Electron capture from He⁺ (n = 3) into Na¹⁰⁺ (n = 12)

An electron in ℝ³ has H = −½Δ − 11/r_A − 2/r_B in atomic units, with A and B fixed R apart. In ξ = (r_A+r_B)/R and η = (r_B−r_A)/R, the level 14rσ of NaHe¹²⁺ has axial angular momentum m = 0, no node in ξ and 13 nodes in η, and 15tσ has one more in η (the names are those of the united atom). How close do their energies E come for 35 ≤ R ≤ 55?

Bounds are rounded outwards (lower ones down, upper ones up). Percentages and the tables' bounds on the gap come from the printed numbers.

A's n = 12 parabolic state with n₁ = 0, n₂ = 11 has E ≈ −0.4201 − 2/R − 36/R² − 7632/(11R³), and B's n = 3 state with n₂ = 2 has E ≈ −2/9 − 11/R − 99/(2R²) − 198/R³. To order 1/R these uncertified curves meet at 9/(19/96) = 45.5, and with all their terms at 45.8. Their combinations have 11 + 2 = 13 or 14 nodes in η.

With E = −2p²/R², 2r_Ar_B(H−E) is the sum of X = −∂(ξ²−1)∂ + p²(ξ²−1) − 13Rξ on ξ > 1 and Y = −∂(1−η²)∂ + p²(1−η²) − 9Rη on |η| < 1. Both levels use X's lowest eigenvalue α, with Y's 14th or 15th β. Those never coincide, so 14rσ and 15tσ can't cross. As α + β grows with p and vanishes at a level, the level is above a trial energy exactly when α + β > 0 there. On Laguerre and Legendre series, X and Y are diagonal plus a sum of squares. Dropping the squares beyond a cut gives exact floors under α and β, and zeroing the coefficients beyond it gives ceilings.
At R = 44.7 and p = 22.33, 14rσ has α ≤ −550.6 and β ≤ 549.9, so α + β ≤ −0.7, and 15tσ has α ≥ −550.7 and β ≥ 551.4, so α + β ≥ 0.7. In Y, 498.6(1−η²) − 402.3η crests at η = −0.40 with the value 579.7, 29.9 above 14rσ's β ≈ 549.8, so the electron has to tunnel from B to A.

At 44.7, cuts at N Laguerre and L Legendre terms give:
N | L | 14rσ | 15tσ | apart by at least | time
2 | 23 | [−1.49, −0.47] | [−1.10, −0.43] | overlap | 20 ms
3 | 26 | [−0.954, −0.498] | [−0.764, −0.461] | overlap | 30 ms
3 | 29 | [−0.680, −0.498] | [−0.577, −0.483] | overlap | 30 ms
3 | 32 | [−0.5079, −0.4993] | [−0.4993, −0.4956] | overlap | 30 ms
3 | 35 | [−0.50111, −0.50030] | [−0.49832, −0.49744] | 0.00198 | 30 ms
4 | 38 | [−0.50039, −0.50037] | [−0.49752, −0.49750] | 0.00285 | 30 ms

From 35 to 55 the two trade places. The last column has each one's probability (uncertified) of being on B's side of the crest in Y's potential.
R | 14rσ | 15tσ | gap ≤ | on B
35 | [−0.588, −0.587] | [−0.539, −0.538] | 0.050 | 0.74, 0.23
43 | [−0.5123, −0.5122] | [−0.5047, −0.5046] | 0.0077 | 0.85, 0.14
44 | [−0.5048, −0.5047] | [−0.5007, −0.5006] | 0.0042 | 0.72, 0.27
44.7 | [−0.500381, −0.500380] | [−0.497507, −0.497506] | 0.00288 | 0.38, 0.61
45.5 | [−0.4969, −0.4968] | [−0.4928, −0.4927] | 0.0042 | 0.07, 0.92
47 | [−0.4922, −0.4921] | [−0.4832, −0.4831] | 0.0091 | 0.01, 0.99
55 | [−0.476, −0.475] | [−0.441, −0.440] | 0.036 | <0.01, >0.99

A table says nothing between its rows, but the product RE falls as R grows, by the virial theorem. So on a stretch [x, y] the gap is at least (y × 15tσ's floor at y − x × 14rσ's ceiling at x)/y. For instance,
on [51.4, 55], (51.4×0.481 − 55×0.441)/55 ≥ 0.00851;
on [49.1, 51.4], (49.1×0.486 − 51.4×0.459)/51.4 ≥ 0.00525;
on [47.6, 49.1], (47.6×0.49 − 49.1×0.471)/49.1 ≥ 0.00403;
on [44.79, 44.9], (44.79×0.4999 − 44.9×0.49643)/44.9 ≥ 0.00224;
on [44.68, 44.79], (44.68×0.50048 − 44.79×0.49704)/44.79 ≥ 0.00221;
on [44.56, 44.68], (44.56×0.50116 − 44.68×0.49762)/44.68 ≥ 0.00219;
on [37.3, 40.5], (37.3×0.564 − 40.5×0.516)/40.5 ≥ 0.00343;
on [35, 37.3], (35×0.587 − 37.3×0.53)/37.3 ≥ 0.0208.
22 stretches prove a gap of at least 0.00200, 35 stretches (1.4 s) prove 0.00260, and 73 stretches (2.9 s) prove 0.00282. So the least gap is in [0.00282, 0.00288], which fixes it to 2.1%; its top end is 1.3% of He⁺'s n = 3 binding energy.

The slopes of the two series differ by 9/R² + 27/R³ − 1487/R⁴ = 0.00443 at R = 44.7. With that, Landau–Zener theory (no bound) gives even odds of capture in one passage at the radial speed π(0.00288)²/(2 ln 2 × 0.00443) = 0.0042.